Rotating before bounding: four Pauli strings on five qubits

Each site has a spin ½ with Pauli matrices X, Y, Z, and a string is a product of these. Enclose the lowest eigenvalue E₀ of
  (a) H = Z₁X₃ + Z₁Z₅ − Z₂X₃ + X₁X₃Y₄
  (b) H = −Z₁X₃ + Z₁Z₅ − 3Z₂X₃ + X₁X₃Y₄
  (c) H = −2Z₁X₃ − 3Z₁Z₅ − 4Z₂X₃ − 4X₁X₃Y₄
  (d) H = −3Z₁X₃ − 3Z₁Z₅ + 2Z₂X₃ + 2X₁X₃Y₄

Bounds, including intermediate ones, are rounded outwards (lower ones down, upper ones up). Percentages come from the rounded numbers as printed.

(a) A sum Σ aP of mutually anticommuting strings squares to Σ a², so it is at least −√(Σ a²). Splitting the terms into such groups,
  X₁X₃Y₄ + Z₁Z₅ ≥ −√(1 + 1) = −√2
  Z₁X₃ − Z₂X₃ ≥ −2 (term by term)
and E₀ ≥ −2 − √2 ≥ −3.4143.

A unitary U = exp(iθG/2) keeps the spectrum but changes this bound, so G and θ can be chosen to improve it. A string P that anticommutes with G becomes U†PU = cP + i·sPG, where c = cos θ and s = sin θ. G = Y₁Y₄ with c = 0.6, s = −0.8 sends
  Z₁X₃ → 0.6Z₁X₃ − 0.8X₁X₃Y₄, Z₁Z₅ → 0.6Z₁Z₅ − 0.8X₁Y₄Z₅, X₁X₃Y₄ → 0.6X₁X₃Y₄ + 0.8Z₁X₃
and gives H′ = 1.4Z₁X₃ − 0.2X₁X₃Y₄ + 0.6Z₁Z₅ − 0.8X₁Y₄Z₅ − Z₂X₃.

Grouping again,
  1.4Z₁X₃ − 0.8X₁Y₄Z₅ ≥ −1.613
  −Z₂X₃ ≥ −1
  −0.2X₁X₃Y₄ + 0.6Z₁Z₅ ≥ −0.633
so E₀ ≥ −3.246.

For an upper bound, use the original H and take these blocks side by side (unnormalized, with Z = 1 on ↑):
  −i|↑↑↓⟩ − i|↑↓↓⟩ + 4|↓↑↑⟩ + 4|↓↓↑⟩ on sites 1, 3 and 4, with ⟨Z₁⟩ = ⟨Z₁X₃⟩ = −15/17, ⟨X₃⟩ = 1, ⟨X₁X₃Y₄⟩ = −8/17
  |↑⟩ on site 2, with ⟨Z₂⟩ = 1
  |↑⟩ on site 5, with ⟨Z₅⟩ = 1
A term's mean is the product of its parts' means in the blocks. This gives ⟨H⟩ = −15/17 − 15/17 − 1 − 8/17 = −55/17 ≤ −3.2352.

Hence −3.246 ≤ E₀ ≤ −3.2352, a gap of 0.33% of the trial energy's depth below the spectrum's mean (at 0). Numerically (uncertified) E₀ ≈ −3.2361, so the lower bound has 92% of the slack.

(b) Grouping the terms,
  X₁X₃Y₄ + Z₁Z₅ ≥ −√(1 + 1) = −√2
  −Z₁X₃ − 3Z₂X₃ ≥ −4 (term by term)
and E₀ ≥ −4 − √2 ≥ −5.4143.

G = Y₁Y₄ with c = 0.6, s = 0.8 sends
  −Z₁X₃ → −0.6Z₁X₃ − 0.8X₁X₃Y₄, Z₁Z₅ → 0.6Z₁Z₅ + 0.8X₁Y₄Z₅, X₁X₃Y₄ → 0.6X₁X₃Y₄ − 0.8Z₁X₃
and gives H′ = −1.4Z₁X₃ − 0.2X₁X₃Y₄ + 0.6Z₁Z₅ + 0.8X₁Y₄Z₅ − 3Z₂X₃.

Grouping again,
  −1.4Z₁X₃ + 0.8X₁Y₄Z₅ ≥ −1.613
  −3Z₂X₃ ≥ −3
  −0.2X₁X₃Y₄ + 0.6Z₁Z₅ ≥ −0.633
so E₀ ≥ −5.246.

For an upper bound, use the original H and take these blocks side by side:
  |↑↑⟩ − 4|↓↑⟩ on sites 1 and 5, with ⟨X₁⟩ = −8/17, ⟨Z₁⟩ = ⟨Z₁Z₅⟩ = −15/17
  |↓↑⟩ − |↓↓⟩ on sites 2 and 3, with ⟨X₃⟩ = −1, ⟨Z₂X₃⟩ = 1
  |↑⟩ − i|↓⟩ on site 4, with ⟨Y₄⟩ = −1
This gives ⟨H⟩ = −(−15/17)·(−1) − 15/17 − 3 + (−8/17)·(−1)·(−1) = −89/17 ≤ −5.2352.

Hence −5.246 ≤ E₀ ≤ −5.2352, a gap of 0.21% of the trial energy's depth below the spectrum's mean (at 0). Numerically E₀ ≈ −5.2361, so the lower bound has 92% of the slack.

(c) Grouping the terms,
  −4X₁X₃Y₄ − 3Z₁Z₅ ≥ −√(16 + 9) = −5
  −2Z₁X₃ − 4Z₂X₃ ≥ −6 (term by term)
and E₀ ≥ −11.

G = Y₁X₃Y₄Z₅ with c = 0.6, s = −0.8 sends
  −2Z₁X₃ → −1.2Z₁X₃ + 1.6X₁Y₄Z₅, −3Z₁Z₅ → −1.8Z₁Z₅ + 2.4X₁X₃Y₄, −4X₁X₃Y₄ → −2.4X₁X₃Y₄ − 3.2Z₁Z₅
and gives H′ = −1.2Z₁X₃ + 1.6X₁Y₄Z₅ − 5Z₁Z₅ − 4Z₂X₃.

Grouping again,
  −1.2Z₁X₃ ≥ −1.2
  −4Z₂X₃ ≥ −4
  −5Z₁Z₅ + 1.6X₁Y₄Z₅ ≥ −5.25
so E₀ ≥ −10.45.

For an upper bound, use the rotated H and take the uniform mixture with Z₁X₃ = Z₂X₃ = Z₁Z₅ = 1. Only products of the fixed strings have nonzero means, so ⟨X₁Y₄Z₅⟩ = 0. This gives ⟨H′⟩ = −1.2 − 5 − 4 = −10.2.

Hence −10.45 ≤ E₀ ≤ −10.2, a gap of 2.5% of the trial energy's depth below the spectrum's mean (at 0). Numerically E₀ ≈ −10.4031, so the upper bound has 81% of the slack.

(d) Grouping the terms,
  2X₁X₃Y₄ − 3Z₁Z₅ ≥ −√(4 + 9) = −√13
  −3Z₁X₃ + 2Z₂X₃ ≥ −5 (term by term)
and E₀ ≥ −5 − √13 ≥ −8.6056.

G = Y₁Y₄ with c = 0.6, s = 0.8 sends
  −3Z₁X₃ → −1.8Z₁X₃ − 2.4X₁X₃Y₄, −3Z₁Z₅ → −1.8Z₁Z₅ − 2.4X₁Y₄Z₅, 2X₁X₃Y₄ → 1.2X₁X₃Y₄ − 1.6Z₁X₃
and gives H′ = −3.4Z₁X₃ − 1.2X₁X₃Y₄ − 1.8Z₁Z₅ − 2.4X₁Y₄Z₅ + 2Z₂X₃.

Grouping again,
  −3.4Z₁X₃ − 2.4X₁Y₄Z₅ ≥ −4.162
  2Z₂X₃ ≥ −2
  −1.2X₁X₃Y₄ − 1.8Z₁Z₅ ≥ −2.164
so E₀ ≥ −8.326.

For an upper bound, use the original H and take these blocks side by side:
  |↑↑↓⟩ − |↑↓↓⟩ − 6|↓↑↓⟩ + 6|↓↓↓⟩ on sites 1, 3 and 5, with ⟨X₃⟩ = −1, ⟨X₁X₃⟩ = 12/37, ⟨Z₁X₃⟩ = ⟨Z₁Z₅⟩ = 35/37
  |↑⟩ on site 2, with ⟨Z₂⟩ = 1
  |↑⟩ − i|↓⟩ on site 4, with ⟨Y₄⟩ = −1
This gives ⟨H⟩ = −3·(35/37) − 3·(35/37) + 2·(−1) + 2·(12/37)·(−1) = −308/37 ≤ −8.3243.

Hence −8.326 ≤ E₀ ≤ −8.3243, a gap of 0.020% of the trial energy's depth below the spectrum's mean (at 0). Numerically E₀ ≈ −8.32456, so the lower bound has 85% of the slack.